Five protons in the 0h9/2 shell with an attraction in J = 4 pairs alone: bounds on the lowest I = 7/2 level

Five protons occupy one j = 9/2 orbit, a finite basis of 10 states. In MeV,
H = −n₄,
where n_J counts the pairs of angular momentum J = 0, 2, …, 8. The lowest level thus has as many J = 4 pairs as its quantum numbers permit. Bound E, the lowest of the two levels with total spin I = 7/2.

Bounds are rounded outwards (lower ones down, upper ones up). Gaps and percentages come from the printed numbers.

⟨H⟩ depends only on the mean n_J ≥ 0, so minimizing it under any conditions that every state obeys bounds E from below. There are 5·4/2 = 10 pairs, so E ≥ 10·(−1) = −10. Written as a sum over pairs, I² fixes X = 6 n₂ + 20 n₄ + 42 n₆ + 72 n₈ at I(I + 1) + 5·3·j(j + 1) = 63/4 + 1485/4 = 387. These sum rules give −6.41, at n₄ = 333/52 and n₈ = 187/52.

The square of the rank-k multipole operator (k = 2, …, 9) can't be negative. Recoupled into pairs, it is G_k = 5 + 2 Σ R_k(J) n_J ≥ 0, with R_k(J) = −10{9/2 9/2 J; 9/2 9/2 k} (a 6j symbol). With v particles unpaired (the seniority), the quasi-spin Casimir gives n₀ = (5 − v)(7 − v)/20. The levels divide into 1 with v = 3 and 1 with v = 5, so n₀ ≤ 2/5.

Of these 9 inequalities the minimum violates two. Each step imposes the violated one that raises the bound most. Bounds come from the unrounded minima.
1. G₄ = 5 + (2574 n₀ + 39 n₂ − 1051 n₄ + 984 n₆ − 1116 n₈)/1287 is −3.35 there. Imposing G₄ ≥ 0 gives E ≥ −5.20, at n₄ ≈ 5.20, n₆ ≈ 2.09 and n₈ ≈ 2.71. In its place, G₈ (which was −0.58) would give −6.16.
Now all 9 hold. The linear program's multipliers give a certificate, in which no term after the first is negative in this sector. Using Σ n_J = 10,
H = −3717/715 + (54/143) n₀ + (63/65) n₂ + (9/25) G₄ + (14/715) (X − 387) ≥ −3717/715.
Leaving out one group at a time, the linear program falls to −6.41 without the even-rank G_k, and can spare seniority or the odd-rank G_k.

Trial states in this sector bound E from above. The one of seniority 3, with n_J ≈ 0.40, 2.35, 1.66, 2.10, 3.50, gives E ≤ −1.65. One of greatest G₂, with n_J ≈ 0.40, 2.35, 1.66, 2.10, 3.50, gives E ≤ −1.65. The best I = 7/2 vector in 16 determinants (20 ms), with n_J ≈ 0, 0.89, 3.09, 3.77, 2.24, gives E ≤ −3.09. The best vector's excess of 2.11 MeV over −5.20 comes from the certificate's terms (multiplier times value in the unrounded state), led by (9/25)·3.44 for G₄ (59%) and (63/65)·0.894 for n₂ (41%).

For O of the form a†a†a† (T1) or a†a†a (T2), the three-body terms of O†O + OO† ≥ 0 cancel, which leaves 22 matrix conditions on the n_J, of size ≤ 5. Step 1 violates eleven, above all T2 at rank 9/2. That one implies 74 n₀ + 8 n₂ − 8 n₄ + 11 n₆ − 2 n₈ ≥ 0, where step 1 has −24, and this cut alone gives −4.99. With all 22, a minimum (uncertified) has n_J ≈ 0.29, 0.52, 4.20, 1.97, 3.01.
conditions | E ≥ | gap | time
sum rules | −6.41 | 305% | <1 ms
linear program | −5.20 | 194% | <1 ms
+ T1 | −4.29 | 110% | 20 ms
+ T2 | −4.20 | 102% | 40 ms
Gaps to the upper bound are shares of the 1.09 MeV of binding below −2.00, the mean energy of all states. So −4.20 ≤ E ≤ −3.09 MeV, with the lower bound from the T2 row, whose own certificate isn't printed.

Adding ⟨H⟩ ≤ −3.09 and extremizing each n_J encloses its mean in the true lowest state.
J | linear program | + T1, T2
0 | 0.00 to 0.40 | 0.00 to 0.40
2 | 0.00 to 2.18 | 0.46 to 1.67
4 | 3.09 to 5.20 | 3.09 to 4.20
6 | 0.34 to 5.17 | 1.42 to 4.10
8 | 1.50 to 4.15 | 2.06 to 3.52
An average state has n₄ = 2, so the lowest one has at least 1.5 times as many J = 4 pairs.